Consistent marginals for a spin-½ chain of period two with XYY, XZZ, XX and Z terms

Each cell n ∈ ℤ has two spins ½, with Pauli matrices (Xₙ, Yₙ, Zₙ) and (X′ₙ, Y′ₙ, Z′ₙ), and

H = Σₙ [X′ₙYₙ₊₁Y′ₙ₊₁ + 2 (X′ₙZₙ₊₁Z′ₙ₊₁ + X′ₙXₙ₊₁) + Z′ₙ].

Bound the ground-state energy per cell, e, by requiring a cluster's density matrix to look translation invariant.

Gaps and percentages come from the printed, rounded numbers, unless stated otherwise.

On the consecutive sites 1′, 2, 2′, 3, 3′ (written 1′…3′), sharing each term equally among its copies gives

K = (1/2) (X′₁Y₂Y′₂ + X′₂Y₃Y′₃) + X′₁Z₂Z′₂ + X′₂Z₃Z′₃ + X′₁X₂ + X′₂X₃ + (1/3) (Z′₁ + Z′₂ + Z′₃),

whose translates add up to H. The lowest of the 32 levels of K is −3.4061. So e ≥ −3.407 (bounds are verified and rounded outwards). Averaged over translations, the true state has the same reduced density matrix (marginal) on sites 1′, 2, 2′ and on 2′, 3, 3′, and minimizing ⟨K⟩ under that condition raises the bound to −3.099. To see what matters, each row below requires one more operator to have the same mean on all its copies in the cluster. Each was picked for its gain and simplicity, from up to 13 tried at that step.

operator | copies' means in the previous optimal density matrix | e ≥ | part of the full gain so far | lost if only this row is dropped (from unrounded values)
X′ₙXₙ₊₁ | −0.82, −0.52 | −3.309 | 32% | 76%
Z′ₙ | −0.53, −0.20, −0.82 | −3.191 | 70% | 65%
X′ₙZₙ₊₁ | 0.52, 0.16 | −3.099 | 100% | 30%

The multipliers of these conditions add terms that cancel between translates. Rounded, they give the certificate

K′ = 0.5 X′₁Y₂Y′₂ + 0.5 X′₂Y₃Y′₃ + X′₁Z₂Z′₂ + X′₂Z₃Z′₃ + 2 X′₂X₃ + Z′₂ + 0.25 X′₁Z₂ − 0.25 X′₂Z₃.

The lowest of the 32 levels of K′ is −3.1118. So e ≥ −3.112. The last row's −3.099 uses the multipliers before rounding, in a separate certificate.

On sites 1…3′, equal shares give −3.407, and equal marginals on 1…2′ and on 2…3′ give −3.091.

operator | copies' means in the previous optimal density matrix | e ≥ | part of the full gain so far | lost if only this row is dropped (from unrounded values)
X′ₙXₙ₊₁ | −0.82, −0.52 | −3.309 | 31% | 53%
Z′ₙ | −0.53, −0.20, −0.82 | −3.191 | 68% | 40%
ZₙX′ₙ | −0.73, 0.29, −0.06 | −3.177 | 73% | 3%
XₙX′ₙ | 0.00, −0.80, −0.89 | −3.164 | 77% | 0.3%
Y′ₙYₙ₊₁X′ₙ₊₁ | 0.15, −0.22 | −3.143 | 84% | 3%
X′ₙZₙ₊₁Z′ₙ₊₁ | −0.57, −0.48 | −3.136 | 86% | 8%
X′ₙYₙ₊₁Y′ₙ₊₁ | −0.427, −0.480 | −3.117 | 92% | 6%

Rounded, the multipliers of these conditions give

K″ = X′₁Y₂Y′₂ + 0.25 X′₁Z₂Z′₂ + 1.75 X′₂Z₃Z′₃ + 2 X′₂X₃ + Z′₂.

The multiplier of ZₙX′ₙ rounds to zero. The multiplier of XₙX′ₙ rounds to zero. The multiplier of Y′ₙYₙ₊₁X′ₙ₊₁ rounds to zero. The cluster also holds site 1, which this operator leaves free but the sectors count. The lowest of the 64 levels of K″ is −3.1356. So e ≥ −3.136. The last row's −3.117 uses the multipliers before rounding, and the full −3.091 uses all the conditions, in separate certificates.

Matrix-product states of bond dimension χ give e ≤ −3.048 (χ = 2) and −3.051 (χ = 4 to 32). The best product state found has −2.466, so the correlation energy is about 0.585. The table's three lower bounds impose no condition, equal means for the terms of H, and equal marginals. The gap from the third to −3.051 is given relative to the correlation energy.

best cluster tried of each length | states | no condition | terms of H | marginals | gap | time
1′, 2, 2′ | 8 | −3.798 | −3.721 | −3.721 | 115% | 0.3 s
1…2′ | 16 | −3.798 | −3.721 | −3.721 | 115% | 0.01 s
1′…3′ | 32 | −3.407 | −3.132 | −3.099 | 8.2% | 0.02 s
1…3′ | 64 | −3.407 | −3.132 | −3.091 | 6.8% | 0.07 s
1′…4′ | 128 | −3.301 | −3.100 | −3.089 | 6.5% | 0.3 s
1…4′ | 256 | −3.301 | −3.100 | −3.089 | 6.5% | 4 s

Hence −3.089 ≤ e ≤ −3.051. The lower bound comes from the marginals on sites 1′…4′, by a separate certificate that is not printed. On sites 1…4′, operators outside H close 22% of the gap left at −3.100.

uncertified mean | optimum on 5 spins | on 8 | trial state
X′ₙYₙ₊₁Y′ₙ₊₁ | −0.461 | −0.456 | −0.415
X′ₙZₙ₊₁Z′ₙ₊₁ | −0.505 | −0.496 | −0.465
X′ₙXₙ₊₁ | −0.639 | −0.652 | −0.672
Z′ₙ | −0.351 | −0.337 | −0.364
X′ₙZₙ₊₁ | 0.210 | 0.202 | 0.219

The optimum has entropy 0.99 bits on sites 1′…3′ but 1.31 on 1′, 2, 2′, a drop that no translation-invariant state can have. On 1…4′ the drop is 1.1 bits.

With coefficient g on O = Z′ₙ, equal marginals within sites 1′…4′ and freshly optimized trial states with χ ≤ 16 give:

g | e ≥ | e ≤ | product state | gap | ⟨O⟩ at the optimum | in the trial state
0.25 | −2.927 | −2.873 | −2.074 | 6.8% | −0.088 | −0.100
0.5 | −2.960 | −2.910 | −2.187 | 6.9% | −0.175 | −0.196
1 | −3.089 | −3.051 | −2.466 | 6.5% | −0.337 | −0.364
1.5 | −3.292 | −3.268 | −2.794 | 5.1% | −0.473 | −0.495
2 | −3.556 | −3.541 | −3.154 | 3.9% | −0.580 | −0.594